The ground-state spin of Cu₁₆ as a polyhedron of 16 triangles and 6 quadrilaterals

All 16 sites are Cu²⁺ (s = 1/2). H = Σ J Sᵢ·Sⱼ over 36 bonds (model values, cm⁻¹):
J = 60 on the path 1–2–…–16, 1–3, 1–4, 1–5, 2–6, 2–8, 3–8, 3–15, 4–7, 4–16, 5–7, 6–8, 7–12, 9–11, 9–12, 9–15, 10–14, 10–15, 11–13, 12–16, 13–16, 14–16
Without diagonalizing, which total spin from 0 to 8 has the least energy E(S)? M is the total Sᶻ.

Bounds are rounded outwards (lower ones down, upper ones up) unless marked “about”. Differences and the percentage come from the printed bounds.

Lieb–Mattis fails on the loop 1–2–3–1, with its 3 antiferromagnetic bonds. A best collinear state turns 2, 4, 5, 8, 10, 12, 13, 15 down and frustrates 1–3, 2–8, 4–5, 6–7, 9–11, 10–15, 12–13, 14–16, for an energy −540 + 2×120 = −300 and |M| = 0.

S(A) sums the spins on the sites A, and a ⊗ b → c gives the sizes of two spins and of their sum. In a coupled state Sᵢ acts as gᵢS(A) (projection theorem), with g = 1 at first. Joining A to B adds the energy K times the product S(A)·S(B), where K = Σ J gᵢgⱼ over the bonds between them:
  Align S(1,6) to 1: g = 1/2.
  Align S(2,5) to 1: g = 1/2.
  Align S(3,7,16) to 3/2: g = 1/3.
  Align S(8,12,15) to 3/2: g = 1/3.
  Align S(10,13) to 1: g = 1/2.
  Align S(11,14) to 1: g = 1/2.
  S(8,12,15) with S₉, 3/2 ⊗ 1/2 → 1: product (2 − 3.75 − 0.75)/2 = −1.25, K = 3×60×(1/3) = 60, energy −75; g scales by (3.75 − 1.25)/2 = 5/4 and −1/4.
  S₄ with S(8,9,12,15), 1/2 ⊗ 1 → 3/2: product (3.75 − 0.75 − 2)/2 = 0.5, K = 0, energy 0; g scales by (0.75 + 0.5)/3.75 = 1/3 and 2/3.
  S(1,6) with S(2,5), 1 ⊗ 1 → 0: product (0 − 2 − 2)/2 = −2, K = 4×60×(1/2)×(1/2) = 60, energy −120.
  S(3,7,16) with S(4,8,9,12,15), 3/2 ⊗ 3/2 → 0: product (0 − 3.75 − 3.75)/2 = −3.75, K = 3×60×(1/3)×(1/3) + 6×60×(5/18)×(1/3) = 160/3, energy −200.
  S(10,13) with S(11,14), 1 ⊗ 1 → 0: product (0 − 2 − 2)/2 = −2, K = 4×60×(1/2)×(1/2) = 60, energy −120.
So min E ≤ −75 − 2×120 − 200 = −515, with S = 0. A matrix-product state certifies E(0) ≤ −542.65. Any sector with a lower bound above that is out.

Split H − 180M into solvable pieces and their symmetry images, whose minima add up to a lower bound. M′ is a piece's own M:
  30 S(1,2,3)² − 90M′ is least at spin 1/2: 30×0.75 − 90×(1/2) = −22.5 [8 images]
  30 S(3,7)·S(4,8) − 30M′ is least at 1 ⊗ 1 → 0: 30×(−2) − 30×0 = −60; likewise S(9,16)·S(12,15)
  30 S(3,9)·S(8,15) − 30M′ is least at 1 ⊗ 1 → 0: 30×(−2) − 30×0 = −60; likewise S(3,16)·S(4,15), S(4,12)·S(7,16) and S(7,9)·S(8,12)
Bonds in several pieces get their full J: 2×30 = 60 on 3–4, 3–15 (and bonds equivalent by symmetry). The pieces' fields total 2×90 = 180 on 1, 2, 5, 6, 10, 11, 13, 14; 90 + 3×30 = 180 on 3, 4, 7, 8, 9, 12, 15, 16. Subtract the squares' s(s+1) terms, 540. The sum is −8×22.5 − 2×60 − 4×60 − 540 = −1080, so at M = S, E(S) ≥ −1080 + 180S. That reaches −542.65 at S ≈ 2.99, and excludes S ≥ 3.

A moment bound minimizes ⟨H⟩ requiring only ⟨O†O⟩ ≥ 0 for spin polynomials O of a given degree (at degree 3, scalars and vectors on connected sites), and that S² acts as S(S+1) in the moments used. Optimality adds two facts about a sector's lowest state: ⟨[H, Sᵢ·Sⱼ×Sₖ]⟩ = 0, and ⟨[O, [H, O]]⟩ ≥ 0 for O = Σ c Sᵢ·Sⱼ. Certified bounds on E(S) (costs are for S = 0), with a dash where one wasn't run:
S | multiplets | degree 1 (14 moments, <0.1 s) ≥ | degree 2 (414, 0.6 s) ≥ | + optimality (414, 0.8 s) ≥ | + degree 3 (2501, 10 s) ≥ | trial ≤
0 | 1430 | −900.01 | −551.85 | −548.92 | −543.32 | −542.65
1 | 3432 | −875.01 | −523.26 | −518.39 | −504.68 | −494.32
2 | 3640 | −825.01 | −462.68 | – | – | –
3 | 2548 | −750.01 | −372.21 | – | – | –
The spins not listed are already excluded.

Degree 1 removes none; degree 2 removes S = 1 and 2. E(0) is enclosed to 0.67 cm⁻¹ (0.12% of 542.65). So the ground state has S = 0, as the collinear state suggests. The lowest level of another spin lies between −504.68 + 542.65 = 37.97 and −494.32 + 543.32 = 49 cm⁻¹ higher. In H − hM, no higher spin crosses before h = 37.97 cm⁻¹, about 41 T at g = 2 (0.9337 cm⁻¹ per tesla).

Uncertified, symmetrized ⟨Sᵢ·Sⱼ⟩ at S = 0 in the last relaxation (trial state in brackets), for one bond of each symmetry class: −0.48 (−0.48) on 1–2, −0.04 (−0.04) on 1–3, −0.38 (−0.38) on 3–4, −0.40 (−0.40) on 3–15.